Magnetization steps of spins 1 on a rectified pentagonal prism

All 15 sites have spin s = 1. H = Σ J Sᵢ·Sⱼ over 30 bonds:
J = 1 on the path 1–2–…–15, 1–3, 1–7, 1–15, 2–5, 2–6, 3–12, 4–10, 4–12, 5–10, 6–8, 7–15, 8–14, 9–11, 9–14, 11–13, 13–15
Bound the lowest energy E(S) of each total spin. With M the total Sᶻ, which M are provably the ground state's in H − hM?

Bounds on E(S) are rounded outwards (lower ones down, upper ones up). Gaps, steps and percentages come from the printed numbers.

The polarized state has E(15) = 30×1 = 30. A magnon Σ uᵢS⁻ᵢ lowers this by ε if εuᵢ = Σⱼ J sⱼ(uᵢ − uⱼ). Here Σⱼ J sⱼ is 4 on every site, which leads to ε(ε − 2)(ε − 6)⁵(ε² − 5ε + 5)²(ε² − 9ε + 19)² = 0. The largest ε is 6 (5-fold). With each spin split into 2s spins 1/2, magnons are bosons whose hard cores and SᶻSᶻ repulsion (J > 0) only raise the energy, so E(15 − k) ≥ 30 − 6k, and ε is the saturation field. A mode with this ε has u = 1 on {1,6} and −1 on {2,7}, and 0 elsewhere. Another lives on {4,10,11,12}. No bond joins these sets, so the bound is attained for k ≤ 2, and M jumps by at least 2 at h = 6.

For S = 5, split H − 2M into solvable pieces and their symmetry images, whose minima add up to a lower bound. S(A) sums the spins on the sites A. M′ is a piece's own M:
  0.5 S(1,2,3)² − M′ is least at spin 0: 0.5×0 − 1×0 = 0 [10 images]
The pieces' fields total 2×1 = 2 on every site. Subtract the squares' s(s+1) terms, 30. The sum is −30, so at M = S, E(S) ≥ −30 + 2S.

A moment bound minimizes ⟨H⟩ requiring only ⟨O†O⟩ ≥ 0 for spin polynomials O of a given degree (at degree 3, scalars and vectors on connected sites), and that S² acts as S(S+1) in the moments used. From degree 2 it also uses two facts about a sector's lowest state: ⟨[H, Sᵢ·Sⱼ×Sₖ]⟩ = 0, and ⟨[O, [H, O]]⟩ ≥ 0 for O = Σ c Sᵢ·Sⱼ. At S = 5 the sizes are 10 (<0.1 s), 339 (0.7 s) and 2066 (8 s) moments. Certified bounds on E(S), with the pieces retuned for each S:
S | multiplets | magnons ≥ | pieces ≥ | degree 1 ≥ | degree 2 ≥ | degree 3 ≥ | trial ≤
14 | 14 | 24.000 | 24.000 | 11.999 | 23.427 | 23.897 | 24.000
13 | 105 | 18.000 | 18.000 | 6.399 | 17.261 | 17.832 | 18.000
12 | 545 | 12.000 | 12.000 | 1.199 | 11.504 | 11.969 | 12.170
11 | 2170 | 6.000 | 6.000 | −3.601 | 6.159 | 6.676 | 7.050
10 | 6993 | 0.000 | 0.000 | −8.001 | 1.233 | 1.780 | 2.358
9 | 18,837 | −6.000 | −4.000 | −12.001 | −3.270 | −2.728 | −2.133
8 | 43,290 | −12.000 | −8.000 | −15.601 | −7.347 | −6.833 | −6.123
7 | 85,995 | −18.000 | −12.000 | −18.801 | −10.987 | −10.513 | −9.822
6 | 148,785 | −24.000 | −16.000 | −21.601 | −14.179 | −13.731 | −13.001
5 | 224,796 | −30.000 | −20.000 | −24.001 | −16.896 | −16.428 | −15.906
4 | 295,659 | −36.000 | −22.000 | −26.001 | −19.094 | −18.566 | −17.692
3 | 334,425 | −42.000 | −24.000 | −27.601 | −20.757 | −20.175 | −19.203
2 | 315,420 | −48.000 | −26.000 | −28.801 | −21.941 | −21.323 | −20.363
1 | 227,475 | −54.000 | −28.000 | −29.601 | −22.695 | −22.051 | −21.229
0 | 83,097 | −60.000 | −30.000 | −30.001 | −23.038 | −22.377 | −21.715

Relative to the spectrum's width, about 30 + 21.715 = 51.715, the worst gaps to the trial energies are 74% for magnons (at S = 0), 16% for pieces (at S = 0), 23% for degree 1 (at S = 14), 3.1% for degree 2 (at S = 2) and 1.9% for degree 3 (at S = 3).

M = S is lowest wherever its trial energy − hS is below the lower bound − hS′ of every other spin S′. That proves these steps below saturation:
  M = 12 between h = 12.17 − 6.676 = 5.494 and 18 − 12.17 = 5.83
This, at 4/5 of the full M, spans 5.6% of the saturation field. The table leaves M = 0, 1, 2, 3, 4, 5, 6, 7, 8, 9, 10, 11 and 13 undecided.